Anticommuting sets for ten Majorana fermions with six couplings

The γᵢ are Hermitian, with γᵢγⱼ + γⱼγᵢ = 2δᵢⱼ, and act on 32 states, of both fermion parities. A string is a Hermitian product such as iγ₁γ₂, and squares to 1. Enclose the lowest eigenvalue E₀ of
  (a) H = 3γ₁γ₂γ₇γ₉ − 4γ₁γ₃γ₆γ₁₀ + 2γ₁γ₄γ₈γ₉ + 2γ₃γ₄γ₅γ₇ − 4γ₃γ₄γ₉γ₁₀ − 4γ₅γ₇γ₈γ₁₀
  (b) H = −3γ₁γ₂γ₇γ₉ − 3γ₁γ₃γ₆γ₁₀ − γ₁γ₄γ₈γ₉ + 3γ₃γ₄γ₅γ₇ − γ₃γ₄γ₉γ₁₀ + 3γ₅γ₇γ₈γ₁₀
  (c) H = −4γ₁γ₂γ₇γ₉ + 3γ₁γ₃γ₆γ₁₀ + 3γ₁γ₄γ₈γ₉ − γ₃γ₄γ₅γ₇ + 2γ₃γ₄γ₉γ₁₀ + 3γ₅γ₇γ₈γ₁₀

Bounds are rounded outwards (lower ones down, upper ones up). Percentages come from the rounded numbers as printed.

(a) Giving each term its own lowest eigenvalue, E₀ ≥ −19. These terms anticommute:
  γ₁γ₂γ₇γ₉ with γ₁γ₃γ₆γ₁₀, γ₃γ₄γ₅γ₇, γ₃γ₄γ₉γ₁₀, γ₅γ₇γ₈γ₁₀
  γ₁γ₃γ₆γ₁₀ with γ₁γ₄γ₈γ₉, γ₃γ₄γ₅γ₇, γ₅γ₇γ₈γ₁₀
  γ₁γ₄γ₈γ₉ with γ₃γ₄γ₅γ₇, γ₅γ₇γ₈γ₁₀
  γ₃γ₄γ₉γ₁₀ with γ₅γ₇γ₈γ₁₀
A sum Σ aP of mutually anticommuting strings squares to Σ a², so it is at least −√(Σ a²). Splitting the terms into such groups,
  2γ₃γ₄γ₅γ₇ + 2γ₁γ₄γ₈γ₉ − 4γ₁γ₃γ₆γ₁₀ ≥ −√(4 + 4 + 16) = −2√6
  3γ₁γ₂γ₇γ₉ − 4γ₅γ₇γ₈γ₁₀ − 4γ₃γ₄γ₉γ₁₀ ≥ −√(9 + 16 + 16) = −√41
and E₀ ≥ −2√6 − √41 ≥ −11.3022.

Putting a = ⟨P⟩ gives Σ⟨P⟩² ≤ 1 on any such set. These inequalities can be added with weights, even where the sets overlap. The weighted sets
  4 × {γ₁γ₃γ₆γ₁₀, γ₁γ₄γ₈γ₉, γ₃γ₄γ₅γ₇}
  1 × {γ₁γ₂γ₇γ₉, γ₁γ₃γ₆γ₁₀, γ₅γ₇γ₈γ₁₀}
  1 × {γ₁γ₃γ₆γ₁₀, γ₁γ₄γ₈γ₉, γ₅γ₇γ₈γ₁₀}
  6 × {γ₁γ₂γ₇γ₉, γ₃γ₄γ₉γ₁₀, γ₅γ₇γ₈γ₁₀}
add up to 7⟨γ₁γ₂γ₇γ₉⟩² + 6⟨γ₁γ₃γ₆γ₁₀⟩² + 5⟨γ₁γ₄γ₈γ₉⟩² + 4⟨γ₃γ₄γ₅γ₇⟩² + 6⟨γ₃γ₄γ₉γ₁₀⟩² + 8⟨γ₅γ₇γ₈γ₁₀⟩² ≤ 12. By Cauchy–Schwarz, with each squared coupling divided by its coefficient in that sum,
  ⟨H⟩² ≤ 12·(9/7 + 16/6 + 4/5 + 4/4 + 16/6 + 16/8) = 4376/35,
so E₀ ≥ −11.1817.

For an upper bound, start from the uniform mixture with γ₁γ₃γ₆γ₁₀ = γ₃γ₄γ₉γ₁₀ = 1. With c = cos θ and s = sin θ, U = exp(iθG/2) has U†PU = cP + i·sPG if P anticommutes with G. Apply U in turn for
  G = iγ₁γ₃γ₅γ₆γ₇γ₈, c₁ = 15/17, s₁ = 8/17
  G = iγ₂γ₃γ₆γ₇γ₉γ₁₀, c₂ = 12/13, s₂ = −5/13
  G = iγ₃γ₄γ₆γ₈γ₉γ₁₀, c₃ = 12/13, s₃ = 5/13
  G = iγ₁γ₄γ₅γ₆γ₇γ₁₀, c₄ = 24/25, s₄ = 7/25
Only products of the fixed strings have nonzero means in the starting state, so ⟨γ₁γ₂γ₇γ₉⟩ = c₁s₂c₃ = −900/2873, ⟨γ₁γ₃γ₆γ₁₀⟩ = c₁c₂c₃c₄ = 10368/14365, ⟨γ₁γ₄γ₈γ₉⟩ = −c₁c₂s₃ = −900/2873, ⟨γ₃γ₄γ₅γ₇⟩ = −c₁c₂c₃s₄ = −3024/14365, ⟨γ₃γ₄γ₉γ₁₀⟩ = c₁c₂ = 180/221, ⟨γ₅γ₇γ₈γ₁₀⟩ = s₁c₄ = 192/425. This gives ⟨H⟩ = 3·(−900/2873) − 4·(10368/14365) + 2·(−900/2873) + 2·(−3024/14365) − 4·(180/221) − 4·(192/425) ≤ −9.9393.

Hence −11.1817 ≤ E₀ ≤ −9.9393, a gap of 12% of the trial energy's depth below the spectrum's mean (at 0). Numerically (uncertified) E₀ ≈ −10.6380, so the upper bound has 56% of the slack.

(b) Term by term, E₀ ≥ −14. Grouping the terms,
  3γ₃γ₄γ₅γ₇ − 3γ₁γ₂γ₇γ₉ − 3γ₁γ₃γ₆γ₁₀ ≥ −√(9 + 9 + 9) = −3√3
  3γ₅γ₇γ₈γ₁₀ − γ₃γ₄γ₉γ₁₀ ≥ −√(9 + 1) = −√10
  −γ₁γ₄γ₈γ₉ ≥ −1
and E₀ ≥ −1 − 3√3 − √10 ≥ −9.3585.

The weighted sets
  1 × {γ₁γ₂γ₇γ₉, γ₁γ₃γ₆γ₁₀, γ₃γ₄γ₅γ₇}
  1 × {γ₁γ₃γ₆γ₁₀, γ₁γ₄γ₈γ₉, γ₃γ₄γ₅γ₇}
  1 × {γ₁γ₂γ₇γ₉, γ₁γ₃γ₆γ₁₀, γ₅γ₇γ₈γ₁₀}
  1 × {γ₁γ₂γ₇γ₉, γ₃γ₄γ₉γ₁₀, γ₅γ₇γ₈γ₁₀}
add up to 3⟨γ₁γ₂γ₇γ₉⟩² + 3⟨γ₁γ₃γ₆γ₁₀⟩² + ⟨γ₁γ₄γ₈γ₉⟩² + 2⟨γ₃γ₄γ₅γ₇⟩² + ⟨γ₃γ₄γ₉γ₁₀⟩² + 2⟨γ₅γ₇γ₈γ₁₀⟩² ≤ 4. By Cauchy–Schwarz,
  ⟨H⟩² ≤ 4·(9/3 + 9/3 + 1 + 9/2 + 1 + 9/2) = 68,
so E₀ ≥ −2√17 ≥ −8.2463.

For an upper bound, start from the uniform mixture with γ₃γ₄γ₅γ₇ = γ₅γ₇γ₈γ₁₀ = −1. Apply U in turn for
  G = iγ₁γ₂γ₅γ₈γ₉γ₁₀, c₁ = 15/17, s₁ = 8/17
  G = iγ₁γ₃γ₅γ₆γ₇γ₈, c₂ = 15/17, s₂ = 8/17
Then ⟨γ₁γ₂γ₇γ₉⟩ = s₁ = 8/17, ⟨γ₁γ₃γ₆γ₁₀⟩ = c₁s₂ = 120/289, ⟨γ₁γ₄γ₈γ₉⟩ = ⟨γ₃γ₄γ₉γ₁₀⟩ = 0, ⟨γ₃γ₄γ₅γ₇⟩ = ⟨γ₅γ₇γ₈γ₁₀⟩ = −c₁c₂ = −225/289. This gives ⟨H⟩ = −3·(8/17) − 3·(120/289) + 3·(−225/289) + 3·(−225/289) = −2118/289 ≤ −7.3287.

Hence −8.2463 ≤ E₀ ≤ −7.3287, a gap of 13% of the trial energy's depth below the spectrum's mean (at 0). Numerically E₀ ≈ −7.9708, so the upper bound has 70% of the slack.

(c) Term by term, E₀ ≥ −16. Grouping the terms,
  −γ₃γ₄γ₅γ₇ + 3γ₁γ₄γ₈γ₉ + 3γ₁γ₃γ₆γ₁₀ ≥ −√(1 + 9 + 9) = −√19
  −4γ₁γ₂γ₇γ₉ + 3γ₅γ₇γ₈γ₁₀ + 2γ₃γ₄γ₉γ₁₀ ≥ −√(16 + 9 + 4) = −√29
and E₀ ≥ −√19 − √29 ≥ −9.7441.

The weighted sets
  3 × {γ₁γ₃γ₆γ₁₀, γ₁γ₄γ₈γ₉, γ₃γ₄γ₅γ₇}
  2 × {γ₁γ₂γ₇γ₉, γ₁γ₃γ₆γ₁₀, γ₅γ₇γ₈γ₁₀}
  2 × {γ₁γ₃γ₆γ₁₀, γ₁γ₄γ₈γ₉, γ₅γ₇γ₈γ₁₀}
  5 × {γ₁γ₂γ₇γ₉, γ₃γ₄γ₉γ₁₀, γ₅γ₇γ₈γ₁₀}
add up to 7⟨γ₁γ₂γ₇γ₉⟩² + 7⟨γ₁γ₃γ₆γ₁₀⟩² + 5⟨γ₁γ₄γ₈γ₉⟩² + 3⟨γ₃γ₄γ₅γ₇⟩² + 5⟨γ₃γ₄γ₉γ₁₀⟩² + 9⟨γ₅γ₇γ₈γ₁₀⟩² ≤ 12. By Cauchy–Schwarz,
  ⟨H⟩² ≤ 12·(16/7 + 9/7 + 9/5 + 1/3 + 4/5 + 9/9) = 3152/35,
so E₀ ≥ −9.4899.

For an upper bound, start from the uniform mixture with γ₁γ₂γ₇γ₉ = 1, γ₁γ₄γ₈γ₉ = −1. Apply U in turn for
  G = iγ₁γ₂γ₅γ₈γ₉γ₁₀, c₁ = 12/13, s₁ = −5/13
  G = iγ₃γ₄γ₆γ₈γ₉γ₁₀, c₂ = 12/13, s₂ = 5/13
  G = iγ₁γ₂γ₃γ₄γ₇γ₁₀, c₃ = 12/13, s₃ = −5/13
Then ⟨γ₁γ₂γ₇γ₉⟩ = c₁c₂c₃ = 1728/2197, ⟨γ₁γ₃γ₆γ₁₀⟩ = −c₁s₂c₃ = −720/2197, ⟨γ₁γ₄γ₈γ₉⟩ = −c₁c₂ = −144/169, ⟨γ₃γ₄γ₅γ₇⟩ = 0, ⟨γ₃γ₄γ₉γ₁₀⟩ = c₁c₂s₃ = −720/2197, ⟨γ₅γ₇γ₈γ₁₀⟩ = s₁ = −5/13. This gives ⟨H⟩ = −4·(1728/2197) + 3·(−720/2197) + 3·(−144/169) + 2·(−720/2197) + 3·(−5/13) ≤ −8.4947.

Hence −9.4899 ≤ E₀ ≤ −8.4947, a gap of 12% of the trial energy's depth below the spectrum's mean (at 0). Numerically E₀ ≈ −9.0939, so the upper bound has 60% of the slack.